Handy–Bessis bounds for the potential 4/r⁴ + 4r² + 0.25r⁴ (three dimensions, ℓ = 0)

A particle in three dimensions has H = ½p² + V(r), with V = 4/r⁴ + 4r² + 0.25r⁴ and ħ = m = 1. Its angular momentum is ℓ = 0. Bound the lowest level of this sector, E₀.

Bounds, including derived ones, are rounded outwards (lower ones down, upper ones up). Widths come from the printed numbers.

The reduced radial function u obeys −0.5u″ + Uu = Eu, with U = V, and vanishes at the origin faster than any power. The lowest state has no node, so μₜ = ∫rᵗu dr are the moments of a positive measure. For a test function h, (H − E)h = R with
  R = −0.5h″ + (0.25r⁴ + 4r² + 4r⁻⁴ − E)h.
At E = E₀, ∫Ru dr = 0. Taking h = rᵗ for any integer t gives
  0.25μₜ₊₄ + 4μₜ₊₂ − Eμₜ − 0.5t(t − 1)μₜ₋₂ + 4μₜ₋₄ = 0
With μ₀ = 1, in terms of E, μ₁, μ₋₁, μ₂, μ₋₂, μ₃, μ₋₃ and μ₄,
  μ₋₄ = (4E − 16μ₂ − μ₄)/16
  μ₋₅ = (−16μ₁ + 4Eμ₋₁ − μ₃ + 4μ₋₃)/16
  μ₅ = 4Eμ₁ − 16μ₃ − 16μ₋₃
  μ₋₆ = (−64 + 12E − 52μ₂ + 16Eμ₋₂ − 3μ₄)/64

Their Hankel matrix must be positive, also when weighted by r. Where that fails, some h has R > 0, which the integral above forbids at E₀. At E = 10.4,
  h = 7r² − 41r + 87.3 − 84r⁻¹ + 41r⁻² − 10r⁻³ + r⁻⁴
  h″ = 14 − 168r⁻³ + 246r⁻⁴ − 120r⁻⁵ + 20r⁻⁶
  R = 1.75r⁶ − 10.25r⁵ + 49.825r⁴ − 185r³ + 286.65r² + 87.9r − 750.67 + 833.6r⁻¹ − 394.4r⁻² + 24r⁻³ + 215.8r⁻⁴ − 276r⁻⁵ + 154r⁻⁶ − 40r⁻⁷ + 4r⁻⁸
R is positive for r > 0, with minimum 0.10 at r ≈ 1.20. As h > 0 too, the local energy E + R/h exceeds E, and E₀ > 10.4 (Barta).
At E = 14,
  h = 4r³ − 40r² + 156.7r − 307.36 + 328.2r⁻¹ − 200.4r⁻² + 70r⁻³ − 13r⁻⁴ + r⁻⁵
  h″ = 24r − 80 + 656.4r⁻³ − 1202.4r⁻⁴ + 840r⁻⁵ − 260r⁻⁶ + 30r⁻⁷
  R = r⁷ − 10r⁶ + 55.175r⁵ − 236.84r⁴ + 652.85r³ − 719.54r² − 875.5r + 3538.19 − 4298.55r⁻¹ + 2593.6r⁻² − 677.4r⁻³ − 446.24r⁻⁴ + 878.8r⁻⁵ − 671.6r⁻⁶ + 265r⁻⁷ − 52r⁻⁸ + 4r⁻⁹
R is positive for r > 0, with minimum 0.14 at r ≈ 1.74. Here h changes sign at r ≈ 0.642 and 1.99. Kept only where h < 0, so that hR < 0, the test function is a trial state of energy below E, so E₀ < 14.
The table has the best bounds found as more moments are used, each with an exactly checked h. Diagonalization guides the search for E. The interval's width is relative to the first excitation energy in this sector, E₁ − E₀ ≈ 7.50.

moments | matrix size | E₀ | width | seconds
r⁻⁵ to r³ | 5 | ≥ 7.0 | — | 0.02
r⁻⁶ to r⁴ | 6 | ≥ 8.5 | — | 0.02
r⁻⁷ to r⁵ | 7 | ≥ 8.7 | — | 0.03
r⁻⁸ to r⁶ | 8 | [10.8, 39.7] | 3.9 | 0.06
r⁻⁹ to r⁷ | 9 | [10.9, 13.5] | 0.35 | 0.05
r⁻¹¹ to r⁹ | 11 | [11.81, 12.27] | 0.061 | 0.07
r⁻¹³ to r¹¹ | 13 | [11.862, 11.930] | 0.0091 | 0.1
r⁻¹⁵ to r¹³ | 15 | [11.8967, 11.9037] | 9.3×10⁻⁴ | 0.2
r⁻¹⁷ to r¹⁵ | 17 | [11.90111, 11.9024] | 1.7×10⁻⁴ | 0.2
r⁻²¹ to r¹⁹ | 21 | [11.901319, 11.9013321] | 1.7×10⁻⁶ | 0.5

With moments from r⁻¹¹ to r⁹: without the matrix weighted by r, only E₀ ≥ 9.3 is found.

E₀ is concave in the coefficient of r⁴ in V, with slope ⟨r⁴⟩. The same method gives E₀ ≥ 11.604001 at 0.15 and E₀ ≥ 12.182458 at 0.35. The chords to E₀ ≤ 11.9013321 at 0.25 put ⟨r⁴⟩ in [2.81, 2.98], and diagonalization gives 2.89.

Let E* be the lowest level for ℓ = 1. With test functions h,
  R = −0.5h″ + (0.25r⁴ + 4r² + r⁻² + 4r⁻⁴ − E)h
  0.25μₜ₊₄ + 4μₜ₊₂ − Eμₜ − 0.5(t + 1)(t − 2)μₜ₋₂ + 4μₜ₋₄ = 0
  μ₋₄ = (4E − 16μ₂ − 4μ₋₂ − μ₄)/16
  μ₋₅ = (−16μ₁ + 4Eμ₋₁ − μ₃)/16
  μ₅ = 4Eμ₁ − 4μ₋₁ − 16μ₃ − 16μ₋₃
At E = 11,
  h = 7r² − 41r + 87.3 − 84r⁻¹ + 41r⁻² − 10r⁻³ + r⁻⁴
  h″ = 14 − 168r⁻³ + 246r⁻⁴ − 120r⁻⁵ + 20r⁻⁶
  R = 1.75r⁶ − 10.25r⁵ + 49.825r⁴ − 185r³ + 282.45r² + 112.5r − 796.05 + 843r⁻¹ − 331.7r⁻² − 54r⁻³ + 256.2r⁻⁴ − 286r⁻⁵ + 155r⁻⁶ − 40r⁻⁷ + 4r⁻⁸
R is positive for r > 0, with minimum 0.21 at r ≈ 1.23. Also h > 0, so E* > 11.
Moments from r⁻²¹ to r¹⁹ put E* in [12.648398, 12.648414], and E* − E₀ in [0.7470659, 0.7470950].